Ground state of a quantum tree with six Dirichlet ends

The wires are AB, BD, CE, EF, EH, HI, IK, KM, BO, GO, GO, IO of length 1; AC, EG, HJ, KL, AO, CO of length 3. On each, the Hamiltonian is −d²/dx². At an end marked O, ψ = 0. At the vertices A to M, ψ is continuous and its outgoing slopes add up to zero. Bound the lowest level λ₁.

Bounds are rounded outwards (lower ones down, upper ones up), and the tabulated energies are rounded up. Gaps come from the printed bounds.

The total length is 30, and cutting BD, EF, HJ, IK, KL or KM would isolate a part from O, so rearrangement onto an interval with one free end gives λ₁ ≥ π²/3600 ≥ 0.00274.

The torsion function w solves −w″ = 1. Its vertex values, named after the vertices, obey Σ(own − neighbour's)/ℓ = Σℓ/2, summed over a vertex's wires, of lengths ℓ:

10A − 6B − 2C = 21
−2A + 6B − 2D = 3
−2A + 10C − 6E = 21
−2B + 2D = 1
−3C + 10E − 3F − G − 3H = 9
−2E + 2F = 1
−2E + 14G = 15
−6E + 14H − 6I − 2J = 15
−2H + 6I − 2K = 3
−2H + 2J = 9
−6I + 14K − 2L − 6M = 15
−2K + 2L = 9
−2K + 2M = 1

So (A, B, C, D, E, F, G, H, I, J, K, L, M) = (3118, 2013, 4784, 2240, 5345, 5572, 1250, 5682, 4203, 7725, 6246, 8289, 6473)/454.

wire | ℓ | w, with x from the first end | maximum | ∫w | ∫w²
AB | 1 | 1559/227 − 439x/227 − x²/2 | 6.868 at A | 5.734 | 33.4
AC | 3 | 1559/227 + 3709x/1362 − x²/2 | 10.58 at x = 3709/1362 | 28.358 | 271.8
BD | 1 | 2013/454 + x − x²/2 | 4.934 at D | 4.767 | 22.7
CE | 1 | 2392/227 + 394x/227 − x²/2 | 11.77 at E | 11.239 | 126.4
EF | 1 | 5345/454 + x − x²/2 | 12.27 at F | 12.106 | 146.6
EG | 3 | 5345/454 − 342x/227 − x²/2 | 11.77 at E | 24.040 | 213.3
EH | 1 | 5345/454 + 282x/227 − x²/2 | 12.52 at H | 12.228 | 149.6
HI | 1 | 2841/227 − 626x/227 − x²/2 | 12.52 at H | 10.970 | 121.2
HJ | 3 | 2841/227 + 3x − x²/2 | 17.02 at J | 46.546 | 727.6
IK | 1 | 4203/454 + 5x − x²/2 | 13.76 at K | 11.591 | 136.0
KL | 3 | 3123/227 + 3x − x²/2 | 18.258 at L | 50.273 | 847.9
KM | 1 | 3123/227 + x − x²/2 | 14.26 at M | 14.091 | 198.6
AO | 3 | 1559/227 − 1075x/1362 − x²/2 | 6.868 at A | 12.552 | 64.6
BO | 1 | 2013/454 − 893x/227 − x²/2 | 4.434 at B | 2.300 | 6.9
CO | 3 | 2392/227 − 2741x/1362 − x²/2 | 10.54 at C | 18.056 | 136.8
GO | 1 | 625/227 − 1023x/454 − x²/2 | 2.753 at G | 1.460 | 2.8
GO | 1 | 625/227 − 1023x/454 − x²/2 | 2.753 at G | 1.460 | 2.8
IO | 1 | 4203/454 − 1988x/227 − x²/2 | 9.258 at I | 4.712 | 29.3

For a positive function, the least value of −w″/w is a lower bound (Barta), so λ₁ ≥ 1/max w ≥ 0.05477. As a trial state, w gives λ₁ ≤ ∫w/∫w² ≈ 272.48/3238.3, at most 0.08415.

Grounding one more vertex (ψ = 0 there) gives a lowest level of at most λ₂. The new torsion function peaks at 17.81 for A, 18.07 for B, 547/34 for C, 18.17 for D, 43/3 for E, 16.19 for F, 17.96 for G, 12 for H, 10.37 for I, 15.95 for J, 12.69 for K, 14.88 for L and 14.15 for M. With I grounded it has A = 362/59, B = 240/59, C = 941/118, D = 539/118, E = 457/59, F = 973/118, G = 257/118, H = 693/118, J = 612/59, K = 9/2, L = 9, M = 5 and peaks at J, so Barta gives λ₂ ≥ 0.0964.

With more digits, the energy of w is 272.483/3238.30 ≈ 0.084144, and its variance is 30/3238.30 − 0.084144² ≈ 0.002184. Temple's bound is 0.084144 − 0.002184/(0.0964 − 0.084144), which leaves nothing. Each further step solves −v″ = w and replaces w by v. The table gives its energy and variance, and Temple's bound both with λ₂ ≥ 0.0964 and with λ₂ ≥ 0.139, which an exact count of levels proves.

step | upper | variance | lower, with 0.0964 | with 0.139 | smaller gap/upper | time so far
1 | 0.08415 | 0.002184 | no bound | 0.04433 | 47% | <1 ms
2 | 0.07766 | 0.0001382 | 0.07028 | 0.07540 | 2.9% | 3 ms
3 | 0.0765135 | 2.774×10⁻⁵ | 0.07511 | 0.07606 | 0.59% | 5 ms
4 | 0.076247 | 6.8×10⁻⁶ | 0.07590 | 0.07613 | 0.15% | 8 ms

With the bound on λ₂ at 1.82 times the last energy, this converges slowly. On a wire of length ℓ, a solution of energy k² is fixed by its end values, which allows an exact count. The number of levels below k² is Σ⌊kℓ/π⌋ plus the number of negative Gaussian pivots of the vertex matrix with diagonal Σ cot kℓ and off-diagonals −1/sin kℓ.

Here every kℓ is below π, so only the pivots count.

k | pivots, A to M | count
0.2759 | 5.37, 8.09, 4.92, 1.83, 8.72, 1.99, 7.61, 5.10, 7.95, 0.437, 5.82, 0.602, 0.0010 | 0
0.276 | 5.37, 8.08, 4.92, 1.83, 8.72, 1.99, 7.60, 5.10, 7.95, 0.437, 5.82, 0.602, −0.0012 | 1

The count alone gives 0.076120 ≤ λ₁ ≤ 0.076176. The iteration's best lower bound is sharper, so in all 0.07613 ≤ λ₁ ≤ 0.076176.